¹⁹O in the d5/2–s1/2–d3/2 shell model with a Gaussian force, spin 1/2

¹⁹O is modelled as three neutrons outside an inert ¹⁶O core, in the finite basis of the orbits 0d5/2, 1s1/2 and 0d3/2 at ε = 0, 0.9 and 5.1 MeV. They interact only through the force v exp(−r₁₂²/(0.8 b)²), for oscillator orbitals of length b, with v = −32 MeV in spin singlets and −8 MeV in triplets. Bound E, the lowest of the 5 levels with spin I = 1/2.

Bounds are rounded outwards (lower ones down, upper ones up). Gaps come from the printed numbers.

Diagonal elements of the interaction V, in MeV:
d5/2–d5/2, J = 0, 2, 4: −1.98, −0.71, −0.40
d5/2–s1/2, J = 2, 3: −0.90, −0.17
d5/2–d3/2, J = 1…4: −0.29, −0.46, −0.12, −1.22
s1/2–s1/2, J = 0: −1.65
s1/2–d3/2, J = 1, 2: −0.17, −0.66
d3/2–d3/2, J = 0, 2: −1.42, −0.43
Between J = 0 pairs in d5/2, s1/2, d3/2, V ≈ [−1.98, −0.61, −1.38; −0.61, −1.65, −0.49; −1.38, −0.49, −1.42].

Average over all determinants of (d5/2)³. Pair counts times means of the unrounded V are 3·(−0.606) for d5/2–d5/2. With Σε = 0, this centroid, taken without regard to spin, is −1.82.

H is the sum over 3 pairs of V + (ε₁ + ε₂)/2, whose lowest eigenvalues are at least −2.577 (J = 0), −1.238 (J = 2), −0.557 (J = 4) and −0.501 (J = 0). So E ≥ 3·(−2.577) ≥ −7.74. By Sasaki's bound one pair state holds at most (3 − 1)/2 = one pair, so filling the multiplets gives E ≥ 1·(−2.577) + 2·(−1.238) ≥ −5.06.

Minimizing ⟨H⟩ over two-body density matrices that obey necessary conditions gives a lower bound. Coupled to good angular momentum, the matrix has 30 entries, with ⟨I²⟩ = 3/4. D, Q and G require ⟨O†O⟩ ≥ 0 for O = aa, a†a† and a†a, and T1 and T2 require ⟨O†O + OO†⟩ ≥ 0 for a†a†a† and a†a†a, in blocks labelled by the rank of O. Where a row's optimum clearly violates a block not yet imposed, one is named.
conditions | blocks, largest size | E ≥ | gap | violated eigenvalue | time
D | 5, 5 | −5.37 | 90% | G(1): −0.27 | 20 ms
DQ | 10, 5 | −5.37 | 90% | G(1): −0.27 | 20 ms
DG | 11, 8 | −3.86 | 46% | T1(3/2): −0.057 | 50 ms
DQG | 16, 8 | −3.86 | 46% | T1(3/2): −0.057 | 50 ms
+T1 | 22, 10 | −3.82 | 45% | T2(3/2): −0.0042 | 60 ms
+T2 | 29, 32 | −3.79 | 44% | – | 0.2 s
From above, diagonalization (37 states, 10 ms) gives −2.27. So −3.79 ≤ E ≤ −2.27 MeV, with the lower bound from the +T2 row, whose own certificate isn't printed. Gaps to that upper bound are shares of 3.45 MeV, the depth of V's lowest eigenvalue.

In the trial state, the DQG certificate's squares make up its gap of 1.59 MeV (G 97%, D 3%). Of its 6 G blocks, these matter most. Listed, from unrounded values, are the lowest eigenvalue at the DQ optimum, the MeV lost if the block is dropped, its squares' value in the trial state, and the main transitions in its leading square.
block | eigenvalue | loss | value | transitions
(1) | −0.27 | 0.50 | 0.66 | 52% d3/2→d3/2, 44% d3/2→d5/2
(3) | −0.19 | 0.29 | 0.63 | 56% d3/2→d5/2, 22% d5/2→d5/2, 17% s1/2→d5/2

The orbits' occupations (uncertified), and the number of pairs in the fullest J = 0 state:
optimum | d5/2 | s1/2 | d3/2 | pairs
DQ | 2.31 | 0.53 | 0.16 | 1.90
DQG | 2.73 | 0.22 | 0.05 | 1.26
+T1 | 2.56 | 0.38 | 0.06 | 1.25
+T2 | 2.54 | 0.40 | 0.06 | 1.26
diagonalization | 1.97 | 1.00 | 0.04 | 0.99

With ⟨H⟩ ≤ −2.27 added, the last rung proves that the lowest state has, on average, 1.25 to 2.78 nucleons in d5/2, 0.00 to 1.57 in s1/2 and 0.00 to 0.57 in d3/2. So d5/2 holds at least 0.22 fewer than the 3 of simple filling.